Band bottom of an orthorhombic array of quantum dots with space group Pbcn

A particle in the infinite continuum has H = −∇²/(4π²) + V. The cell is spanned by perpendicular vectors of lengths 1, 1.25 and 1.5. With centres in fractional coordinates, V = −2 in balls of radius 0.17 centred at (0.05, 0.2, 0.05), (0.05, 0.8, 0.55), (0.45, 0.3, 0.55), (0.45, 0.7, 0.05), (0.55, 0.3, 0.95), (0.55, 0.7, 0.45), (0.95, 0.2, 0.45) and (0.95, 0.8, 0.95); and V = 0 elsewhere. Bound its least energy E₀.

Bounds are rounded outwards (lower ones down, upper ones up), and each term in a sum's upper bound is rounded up. Percentage widths come from the printed numbers.

The balls fill f = 8×(4π/3)×0.17³/1.875 ≈ 0.087806 of the cell. So ⟨V⟩ ≈ −0.175612, its variance is σ² ≈ 0.32038, and −2 ≤ E₀ ≤ −0.1756. Wave vectors are listed in the reciprocal basis, so exp(2πi G·r) is periodic for integers G = (h, j, l), and |G|² = h² + 0.64j² + (4/9)l². The ground state is periodic, and every wave but the constant has kinetic energy t = |G|² ≥ 4/9. Temple's bound fails, since 4/9 − 2 doesn't exceed ⟨V⟩. Capping all those t at 4/9 lowers H to 4/9 + V minus 4/9 times the projector on the constant. So E is a lower bound if 4/9 + V − E is positive, with harmonic mean at least 4/9. At E = −1.6043 that mean is 1/(0.087806/(4/9 − 0.3957) + 0.912194/(4/9 + 1.6043)) ≈ 0.44512.

The Fourier coefficients are V(G) = V f F S, where F = 3(sin x − x cos x)/x³ at x = 2π|G| × radius, and S is the mean of exp(−2πi G·r) over the centres. Let w sum |V(G)|² over a set of equivalent G, so that by Parseval the w total σ². Among the first shells, it vanishes for (0, 0, 1), (0, 1, 0), (1, 0, 0), (0, 1, 1) and (1, 0, 1). Off the constant, H ≥ t − 2, so by the Schur complement any E below −14/9 with Σ w/(t − 2 − E) ≤ ⟨V⟩ − E is a lower bound. Try E = −1.5556, with F and w calculated from unrounded values:

G | count | t | x | F | S | w | w/(t − 0.4444) ≤
(1, 1, 0) | 4 | 1.64 | 1.37 | 0.825 | 0.294 | 0.00725 | 0.00607
(0, 0, 2) | 2 | 16/9 | 1.42 | 0.811 | 0.809 | 0.02657 | 0.01993
(1, 1, 1) | 8 | 469/225 | 1.54 | 0.782 | −0.280 | 0.01177 | 0.00718

The remaining 0.27479, or 86% of σ², has t ≥ 544/225 and adds at most 0.13925. The total, 0.17243, is under ⟨V⟩ − E ≥ 1.37998, so E₀ ≥ −1.5556, which beats −1.6043.

In real space, cut out a ball of radius 0.265 around each dot, with a free (Neumann) wall, which can only lower the energy. These don't overlap, and H ≥ 0 between them. At E = −0.6199 the radial solution sin(qr)/r has q ≈ 7.381, no node, and u′/u ≈ −3.469 at r = 0.17. The outer solution, with decay rate 4.947 and no slope at the wall, has the lower value −3.470 there. Joined, they make a positive u with Hu ≥ Eu, so E₀ ≥ −0.6199, which is better than −1.5556.

Now keep all waves below t = Λ, and write [g] for a function's matrix in them. Schur's bound subtracts ([V²] − [V]²)/(Λ − 2 − E) from [V]. Capping the kinetic energy at Λ replaces [V] by [1/(Λ + V − E)]⁻¹ − Λ + E, since a positive g is at least [1/g]⁻¹. Either way, E is a lower bound if t plus that matrix has no eigenvalue below E.

waves | Λ | Ritz (upper) | Schur | capped | width/(⟨V⟩ − E₀) | time
1 | 4/9 | −0.17 | −1.76 | −1.61 | 1510% | 3 ms
15 | 1.64 | −0.17 | −0.86 | −0.75 | 608% | 4 ms
51 | 3.56 | −0.21 | −0.43 | −0.38 | 178% | 8 ms
151 | 7.20 | −0.260 | −0.303 | −0.295 | 37% | 33 ms
405 | 13.8 | −0.270 | −0.282 | −0.281 | 12% | 0.2 s
961 | 25.3 | −0.2710 | −0.2762 | −0.2760 | 5.2% | 2.3 s

So −0.2760 ≤ E₀ ≤ −0.2710. The table's percentages take ⟨V⟩ − E₀ as 0.095388. From 151 waves on, the width falls about as Λ^−1.5. The Ritz state has kinetic energy 0.13, and 20% of its weight in the balls, which fill 8.8%.

Second-order perturbation theory has Σw/t ≈ 0.00442 + 0.01495 + 0.00565, plus at most 0.11366. Its energy, in [−0.3143, −0.2006], isn't placed on either side of E₀ by these bounds.

At other strengths:

V scaled by | ⟨V⟩ | capped, one wave | E₀ from 405 waves
−1 | 0.1756 | 0.0323 | [0.1237, 0.1272]
0.25 | −0.0439 | −0.1702 | [−0.04877, −0.04837]
1 | −0.1756 | −1.6043 | [−0.281, −0.270]
4 | −0.7024 | −7.5967 | [−3.71, −3.38]